Two bosons in a double well, in one dimension

Two bosons (ħ = m = 1) move in the continuum on the whole line, in the potential v(x) = −4 exp(−(x + 1)²) − 4 exp(−(x − 1)²). They have the Rydberg-dressed repulsion w(r) = 2/[1 + (r/2)⁶]. E is the lowest level, and E′ the second level.

Bounds, including those on v and orbital energies, are rounded outwards (lower ones down, upper ones up). Tabulated gaps come from the printed numbers.

Cutting the line at ±7 with Neumann conditions can only lower E, and v ≥ −0.001 outside. With one or two particles out there, their repulsion dropped and the rest bounded as below, the energy is at least −3.293 − 0.001 = −3.294 or −2 × 0.001 = −0.002. So a lower bound for |x| < 7 holds on the whole line, up to −3.294.

Inside the cuts, orbitals 1 to 8 have energies of at least −3.293, −2.709, −1.282, −0.313, 0.033, 0.068, 0.303, 0.516. Dropping w gives E ≥ −2 × 3.293 = −6.586.

A preliminary trial state gives E ≤ −5.1. Bazley's inequality w ≥ P[P(w + c)⁻¹P]⁻¹P − c holds for any projection P and shift c > 0. If P keeps the orbital products with energy under the cutoff −5.1 + c, all others stay at or above −5.1, and a finite matrix gives the bound. For the orbitals (1,1) alone, ⟨w⟩ ≈ 1.731 would become 1/0.4915 − 0.5 ≈ 1.535 at c = 0.5. The cutoff −4.6 keeps (1,1), (1,2) and (2,2), where 1/(w + 0.5) ≈ [[0.491, 0, −0.140], [0, 0.420, 0], [−0.140, 0, 0.655]]. From unrounded entries and orbital energies, H becomes [[−4.919, 0, 0.463], [0, −4.121, 0], [0.463, 0, −4.291]], which gives −5.165. The best trial state's main configurations in the first eight orbitals have these uncertified weights.
orbitals | energy | in that matrix's lowest state | in the best trial state (hard-wall orbitals)
(1,1) | −2 × 3.293 = −6.586 | 0.7808 | 0.7627
(2,2) | −2 × 2.709 = −5.418 | 0.2192 | 0.1685
(1,3) | −3.293 − 1.282 = −4.575 | left out | 0.0596
(2,4) | −2.709 − 0.313 = −3.022 | left out | 0.0057
(3,3) | −2 × 1.282 = −2.564 | left out | 0.0017
(2,6) | −2.709 + 0.068 = −2.641 | left out | 0.0004
(2,8) | −2.709 + 0.516 = −2.193 | left out | 0.0004
all others | – | under 0.0005 | 0.0010

Rayleigh–Ritz with walls at ±7 gives upper bounds, and gaps are relative to w's effect, 1.48.
c | cutoff | Neumann states | lower | upper | gap | time
0.5 | −4.6 | 3 | −5.17 | −4.98 | 13% | 30 ms
2 | −3.1 | 8 | −5.118 | −5.078 | 2.7% | 30 ms
5 | −0.1 | 34 | −5.1104 | −5.1085 | 0.13% | 30 ms
10 | 4.9 | 122 | −5.11001 | −5.10976 | 0.017% | 40 ms
30 | 24.9 | 449 | −5.1099544 | −5.1099513 | 0.00021% | 0.19 s
So −5.1099544 ≤ E ≤ −5.1099513. Even without w, the enclosures of the orbital energies would leave a gap of 1.2×10⁻⁶. The trial state has ⟨w⟩ ≈ 1.12 and largest natural occupations 1.648, 0.350, 0.001, 0.001, with 1.00 and 1.00 particles nearest to x = −1 and 1.

The same method encloses the other states.
state | bound without w (inside the cuts) | main orbitals and weight | lower | upper | minus E
second level | −6.002 | (1,2), 96% | −4.1176394 | −4.1176364 | [0.9923119, 0.9923180]
third level | −5.418 | (2,2), 62% | −4.0659222 | −4.0659194 | [1.0440291, 1.0440350]

Other repulsions give:
w | E | E′ − E
0.2/[1 + (r/2)⁶] | [−6.41429, −6.41428] | [0.60501, 0.60503]
0.5/[1 + (r/2)⁶] | [−6.16389, −6.16387] | [0.64228, 0.64232]
1/[1 + (r/2)⁶] | [−5.77018, −5.77017] | [0.72470, 0.72472]
3/[1 + (r/2)⁶] | [−4.63907, −4.63906] | [1.30916, 1.31337]